¹⁰³Zr in the d5/2–s1/2–d3/2–g7/2 shell model with a Gaussian force

¹⁰³Zr is modelled as 13 neutrons outside an inert ⁹⁰Zr core, in the finite basis of the orbits 1d5/2, 2s1/2, 1d3/2 and 0g7/2 at ε = 0, 1.2, 2 and 2.2 MeV. They interact only through the force v exp(−r₁₂²/(0.6 b)²), for oscillator orbitals of length b, with v = −60 MeV in spin singlets and 12 MeV in triplets. Bound the ground-state energy E, the lowest of 7,531 levels.

Bounds are rounded outwards (lower ones down, upper ones up). Gaps come from the printed numbers.

Some diagonal elements of the interaction V, in MeV:
s1/2–s1/2, J = 0: −1.07
s1/2–d3/2, J = 1, 2: 0.07, −0.29
s1/2–g7/2, J = 3, 4: 0.05, −0.19
d3/2–d3/2, J = 0, 2: −0.69, −0.15
d3/2–g7/2, J = 2…5: −0.44, −0.01, −0.14, 0.04
g7/2–g7/2, J = 0, 2, 4, 6: −1.12, −0.31, −0.15, −0.07
Between J = 0 pairs in d5/2, s1/2, d3/2, g7/2, V ≈ [−1.09, −0.41, −0.97, −0.56; −0.41, −1.07, −0.33, −0.26; −0.97, −0.33, −0.69, −0.42; −0.56, −0.26, −0.42, −1.12].

Average over all determinants of (d5/2)⁶ (s1/2)² (d3/2)⁴ (g7/2)¹. Pair counts times means of the unrounded V are 15·(−0.2391) for d5/2–d5/2, 12·(−0.1544) for d5/2–s1/2, 24·(−0.2331) for d5/2–d3/2, 6·(−0.1094) for d5/2–g7/2, 1·(−1.0718) for s1/2–s1/2, 8·(−0.1544) for s1/2–d3/2, 2·(−0.0881) for s1/2–g7/2, 6·(−0.2432) for d3/2–d3/2 and 4·(−0.0957) for d3/2–g7/2. With Σε = 12.6, this centroid gives E ≤ −3.41.

H is the sum over 78 pairs of V + (ε₁ + ε₂)/12, whose lowest eigenvalues are at least −2.351 (J = 0), −1.243 (J = 2), −0.761 (J = 4) and −0.644 (J = 0). So E ≥ 78·(−2.351) ≥ −183.38. By Sasaki's bound one pair state holds at most (13 − 1)/2 = 6 pairs, so filling the multiplets gives E ≥ 6·(−2.351) + 30·(−1.243) + 42·(−0.761) ≥ −83.36.

Minimizing ⟨H⟩ over two-body density matrices that obey necessary conditions gives a lower bound. Coupled to good angular momentum, the matrix has 94 entries. D, Q and G require ⟨O†O⟩ ≥ 0 for O = aa, a†a† and a†a, and T1 and T2 require ⟨O†O + OO†⟩ ≥ 0 for a†a†a† and a†a†a, in blocks labelled by the rank of O. Where a row's optimum clearly violates a block not yet imposed, one is named.
conditions | blocks, largest size | E ≥ | gap | violated eigenvalue | time
D | 7, 8 | −183.35 | 7099% | G(1): −11 | 20 ms
DQ | 14, 8 | −42.68 | 1539% | G(1): −2.3 | 40 ms
DG | 15, 13 | −4.78 | 41% | Q(0): −0.31 | 60 ms
DQG | 22, 13 | −4.52 | 31% | T2(3/2): −0.027 | 70 ms
+T1 | 31, 28 | −4.50 | 30% | T2(3/2): −0.021 | 0.2 s
+T2 | 41, 89 | −4.43 | 27% | – | 2 s
From above, Hartree–Fock (0.1 s) gives −3.42 and diagonalization (7,531 states, 0.5 s) gives −3.74. So −4.43 ≤ E ≤ −3.74 MeV, with the lower bound from the +T2 row, whose own certificate isn't printed. Gaps to that upper bound are shares of 2.53 MeV, the depth of V's lowest eigenvalue.

In the trial state, the DQG certificate's squares make up its gap of 0.78 MeV (G 95%, Q 5%). Of its 8 G blocks, these matter most. Listed, from unrounded values, are the lowest eigenvalue at the DQ optimum, the MeV lost if the block is dropped, its squares' value in the trial state, and the main transitions in its leading square.
block | eigenvalue | loss | value | transitions
(1) | −2.27 | 3.2 | 0.29 | 35% d5/2→d5/2, 30% d3/2→d5/2, 12% s1/2→s1/2
(3) | −2.27 | 0.57 | 0.24 | 33% d5/2→d5/2, 26% s1/2→d5/2, 14% d3/2→d5/2
(2) | −2.09 | 0.080 | 0.04 | 28% d3/2→d5/2, 21% d3/2→s1/2, 12% s1/2→d5/2
(5) | −1.95 | 0.037 | 0.14 | 74% g7/2→g7/2, 24% g7/2→d3/2
(4) | −1.95 | 0.021 | 0.02 | 68% d3/2→d5/2, 13% d5/2→d3/2, 11% g7/2→d5/2

The orbits' occupations (uncertified), and the number of pairs in the fullest J = 0 state, with I the total spin:
optimum | d5/2 | s1/2 | d3/2 | g7/2 | pairs | ⟨I²⟩
DQ | 4.29 | 1.23 | 2.19 | 5.30 | 21.28 | −324.6
DQG | 5.89 | 1.94 | 3.69 | 1.47 | 1.41 | 0.0
+T1 | 5.89 | 1.94 | 3.60 | 1.58 | 1.49 | 0.0
+T2 | 5.91 | 1.94 | 3.64 | 1.51 | 1.49 | 0.1
Hartree–Fock | 6.00 | 2.00 | 3.99 | 1.01 | 1.00 | 15.8
diagonalization | 5.94 | 1.97 | 3.79 | 1.30 | 1.13 | 15.8
The +T2 optimum is still no state, as an odd number of nucleons has ⟨I²⟩ ≥ 3/4.

Neighbouring nuclei, with the same H, have these two lower bounds and upper bound:
nucleus | DQG | +T2 | E ≤
¹⁰¹Zr | −5.06 | −4.91 | −4.28
¹⁰²Zr | −4.98 | −4.85 | −4.82
¹⁰³Zr | −4.52 | −4.43 | −3.74
¹⁰⁴Zr | −4.05 | −3.99 | −3.97
¹⁰⁵Zr | −3.59 | −3.56 | −2.88
Removing a neutron from ¹⁰³Zr changes E by −1.11 to −0.39 MeV. E(¹⁰²Zr) + E(¹⁰⁴Zr) − 2E(¹⁰³Zr) is between −1.36 and 0.07, which leaves its sign open.